Completing the square for H₄³⁺ as a piece of the simple cubic lattice

Nuclei 1–4, each of charge 1, are fixed at (0,1,0), (1,0,0), (1,1,0) and (1,1,1), in units of 4. An electron in ℝ³, at distances r₁, …, r₄ from them, has H = −½Δ − 1/r₁ − 1/r₂ − 1/r₃ − 1/r₄ in atomic units. We bound its ground energy E from below by an inequality that holds point by point.

Bounds are rounded outwards (lower ones down, upper ones up), and the proved floor on W also leaves a small margin. Gaps, and the percentages of them closed, come from the printed numbers.

For any real vector field F, ‖∇ψ + Fψ‖² ≥ 0 shows that E is at least the infimum of W = V + ½div F − ½|F|², V being H's potential. With unit vectors uᵢ pointing away from the nuclei, div uᵢ = 2/rᵢ. So F = u₁ + u₂ + u₃ + u₄ cancels V exactly, but reaches |F| = 4 far away and proves only E ≥ −8.

The point group C₃v makes the sites within {1,2,4} equivalent. The distances are
site | to 1 | to 2 | to 3 | to 4
1 | 0 | 5.66 | 4 | 5.66
3 | 4 | 4 | 0 | 4

Keep those cusps but let F = Σ fᵢuᵢ weaken with tᵢ = rᵢ/(rᵢ + 4). Then V + ½div F = Σ [(fᵢ − Zᵢ)/rᵢ + ½uᵢ·∇fᵢ], Zᵢ being the charges. Tuning the coefficients, and then searching among round ones nearby, gives
f₁ = 1 − 1.3t₁ − 1.9t₁² + 0.3t₁(t₂+t₄) + 1.2t₁t₃,
f₃ = 1 − 3t₃ − 3.4t₃² + 2.5t₃(t₁+t₂+t₄),
and the others by symmetry. Far away every t is 1, so Σ fᵢ = 3×(−0.4) + 2.1 = 0.9 and W = −0.405. At some nearer points, in floating point, with W from the two rounded columns before it:
point | all tᵢ | all fᵢ | V + ½div F | ½F² | W
centroid | 0.45 0.45 0.30 0.45 | 0.31 0.31 0.81 0.31 | −1.150 | 0.211 | −1.361
midway 1–3 | 0.33 0.53 0.33 0.53 | 0.59 0.13 0.78 0.13 | −1.076 | 0.060 | −1.136
midway 1–2 | 0.41 0.41 0.41 0.55 | 0.46 0.46 0.60 0.12 | −1.028 | 0.230 | −1.258
4 beyond 1, seen from the centroid | 0.50 0.70 0.66 0.70 | 0.48 −0.03 0.67 −0.03 | −0.425 | 0.588 | −1.013
4 beyond 3, seen from the centroid | 0.64 0.64 0.50 0.64 | 0.02 0.02 1.05 0.02 | −0.455 | 0.608 | −1.063
At a nucleus W stays finite, but can depend on the direction of approach: −1.36 ± 0.02 at 1 and −1.22 ± 0.09 at 3. The lowest value that a search finds is −1.3847, at nucleus 1. Points prove nothing between them, so interval arithmetic covers space, up to symmetry, with about 20000 boxes, and proves W ≥ −1.386 in all of them and beyond. Hence E ≥ −1.386.

W is concave in the coefficients, so tuning them is a convex problem. The proved floors below come from unrounded coefficients, tuned with a penalty on their size and a margin far away to spare boxes; the last column is the optimum without those, on sample points and uncertified. If ten million boxes give no proof, the penalty is raised, and the table counts only the last try. Gaps are measured from the top of −1.2910 ≤ E ≤ −1.2871, which 17 Sturmian shells give in 6.7 s.
terms in fᵢ | coefficients | E ≥ | gap/(−E) | boxes | time | optimum
tᵢ | 2 | −2.25 | 75% | 2000 | 0.5 s | −2.21
up to tᵢ² | 4 | −2.13 | 65% | 2000 | 0.4 s | −2.11
up to tᵢ⁴ | 8 | −1.46 | 13% | 20000 | 0.5 s | −1.44
up to tᵢ², tᵢtⱼ | 7 | −1.38 | 7.2% | 30000 | 1.4 s | −1.378
up to tᵢ³, tᵢtⱼ | 9 | −1.361 | 5.7% | 50000 | 1.1 s | −1.359
up to tᵢ⁴, tᵢtⱼ, tᵢ²tⱼ, tᵢtⱼ² | 17 | −1.319 | 2.5% | 1000000 | 4.5 s | −1.316

From the optimum −2.11, two more powers of tᵢ close 81% of the gap, and the products tᵢtⱼ instead close 89%. Leaving out one product and its symmetric partners lowers the optimum −1.378 to −1.779 for t₁t₃ (4 apart), but widens the fourth row's optimal gap by under a fifth for t₁t₂ (5.66 apart).